Moment bounds for a linear bridge between formally t₂g² and t₂g⁵ ions

The cluster has eight orbitals and 11 electrons, with model parameters in eV:
- ion A: orbitals xz, yz and xy at ε = −2, with yz raised by 0.3; U = 6, J = 1
- ligand L: orbitals x and y at ε = −6; U = 4, J = 1.2
- ion B: orbitals xz, yz and xy at ε = −16.5, with xy raised by 0.3; U = 6, J = 1
Each atom has Σ εᵢnᵢ + U Σ nᵢ↑nᵢ↓, plus Kanamori's (U − 5J/2)nᵢnⱼ − 2J Sᵢ·Sⱼ + J(c†ᵢ↑c†ᵢ↓cⱼ↓cⱼ↑ + h.c.) for each pair of its orbitals. The hopping −t Σσ (c†ᵢσ cⱼσ + h.c.) has t = 0.9 for A(xz)–L(x), A(yz)–L(y), B(xz)–L(x) and B(yz)–L(y).

E(S) is this finite model's lowest energy with total spin S, measured from −55.2 eV, the rounded minimum without hopping. Do high-degree operators on single atoms or bilinears between atoms give the better lower bound?

Bounds are rounded outwards (lower ones down, upper ones up). Gaps and percentages come from the printed numbers, and those marked ≤ are rounded up.

Writing n(s) for n electrons with spin s, the interacting atoms have these lowest energies at and near their fillings:
- A: 1(1/2) at −2; 2(0) at 1; 2(1) at −1; 3(1/2) at 6.256; 3(3/2) at 3.3
- L: 2(0) at −9.2; 2(1) at −11.6; 3(1/2) at −12; 4(0) at −12
- B: 4(0) at −40.825; 4(1) at −42.7; 5(1/2) at −42.2; 6(0) at −38.4

Without hopping, a lowest state has 2(1) on A, 4(0) on L and 5(1/2) on B, at −1 − 12 − 42.2. With it, numerical eigenvectors give E(1/2) ≤ −0.4205, E(3/2) ≤ −0.4196 and E(5/2) ≤ 2.8320. For certified lower bounds we minimize ⟨H⟩ over symmetric moments that make ⟨X†Y⟩ positive semidefinite for X and Y in one list for the whole cluster, in a state annihilated by Σnᵢ − 11, by the total Sᶻ − S and S⁺, and by operators that lead to an impossible sector. The list always has 1, c, c† and the bilinears within each atom.

One route adds the bilinears between atoms, which gives the D, Q and G conditions. The other makes each interacting atom's density matrix positive, and adds the spin-½ parts of its cubic operators c†cc, with adjoints, in which just one orbital, a hopping one, appears an odd number of times. For example, with A's orbitals numbered in order, the commutator of c₁↑ with that atom's energy is −2c₁↑ + 6n₁↓c₁↑ + 3n₂↑c₁↑ + 4n₂↓c₁↑ − S⁻₂c₁↓ + c†₁↓c₂↓c₂↑ + 3n₃↑c₁↑ + 4n₃↓c₁↑ − S⁻₃c₁↓ + c†₁↓c₃↓c₃↑. Sets that were too large or didn't converge for S = 1/2 are left out.

constraints | moments for each S | seconds | E(1/2) ≥ | E(3/2) ≥ | gap/|E(1/2)|
atomic density matrices | 383, 383 | 1.2 | −0.987 | −0.5183 | 135%
those + cubic | 947, 947 | 4.2 | −0.549 | −0.4220 | 31%
DQG | 678, 678 | 1.9 | −0.4256 | −0.4197 | 1.2%
DQG + atomic density matrices | 803, 803 | 5.0 | −0.4250 | −0.4197 | 1.1%

For the doublet, which hopping takes down to −0.421 eV, the atomic route leaves 25 times the gap that DQG does. The trial states put the quartet 0.9 meV above the doublet, and the table proves at least 0.8 meV. These are some uncertified optimal moments for S = 1/2, each rounded on its own, where a hop is Σσ (c†c + h.c.).

mean of | first row | with cubic | DQG | last row | trial state, symmetrized
electrons in A(xz) | 0.777 | 0.855 | 1.011 | 1.010 | 1.012
electrons in A(yz) | 0.311 | 0.235 | 0.069 | 0.069 | 0.065
electrons in A(xy) | 0.912 | 1.000 | 1.000 | 1.000 | 1.000
electrons in L(x) | 1.852 | 1.909 | 1.987 | 1.986 | 1.988
electrons in L(y) | 1.869 | 1.901 | 1.935 | 1.936 | 1.938
electrons in B(xz) | 1.596 | 1.650 | 1.998 | 1.990 | 2.000
electrons in B(yz) | 1.820 | 1.781 | 1.996 | 1.995 | 1.997
electrons in B(xy) | 1.863 | 1.670 | 1.003 | 1.014 | 1.000
spin squared on A | 1.994 | 2.098 | 2.074 | 2.072 | 2.069
spin squared on B | 0.541 | 0.673 | 0.753 | 0.752 | 0.753
hop A(xz)–L(x) | 0.848 | 0.539 | 0.223 | 0.225 | 0.219
hop A(yz)–L(y) | 0.939 | 0.761 | 0.681 | 0.681 | 0.672
hop L(x)–B(xz) | 0.486 | 0.300 | 0.004 | 0.009 | 0.002
hop L(y)–B(yz) | 0.306 | 0.216 | 0.029 | 0.029 | 0.025
spin product of A and B | −0.787 | −0.930 | −1.006 | −1.004 | −1.006

Scaling every hopping changes the comparison as follows.

S | factor | E(S) ≤ | with cubic | gap | DQG | gap
1/2 | 0.25 | −0.02671 | −0.0288 | 7.8% | −0.02682 | 0.41%
1/2 | 0.5 | −0.10652 | −0.1159 | 8.8% | −0.10712 | 0.56%
1/2 | 2 | −2.6315 | −3.038 | 15% | −2.6772 | 1.7%
1/2 | 4 | −9.3775 | −9.785 | 4.3% | −9.4235 | 0.49%
3/2 | 0.25 | −0.026710 | −0.026717 | ≤0.03% | −0.026711 | ≤0.01%
3/2 | 0.5 | −0.10645 | −0.10655 | 0.094% | −0.10646 | ≤0.01%
3/2 | 2 | −1.9640 | −2.096 | 6.7% | −1.9655 | 0.076%
3/2 | 4 | −6.9386 | −7.429 | 7.1% | −6.9433 | 0.068%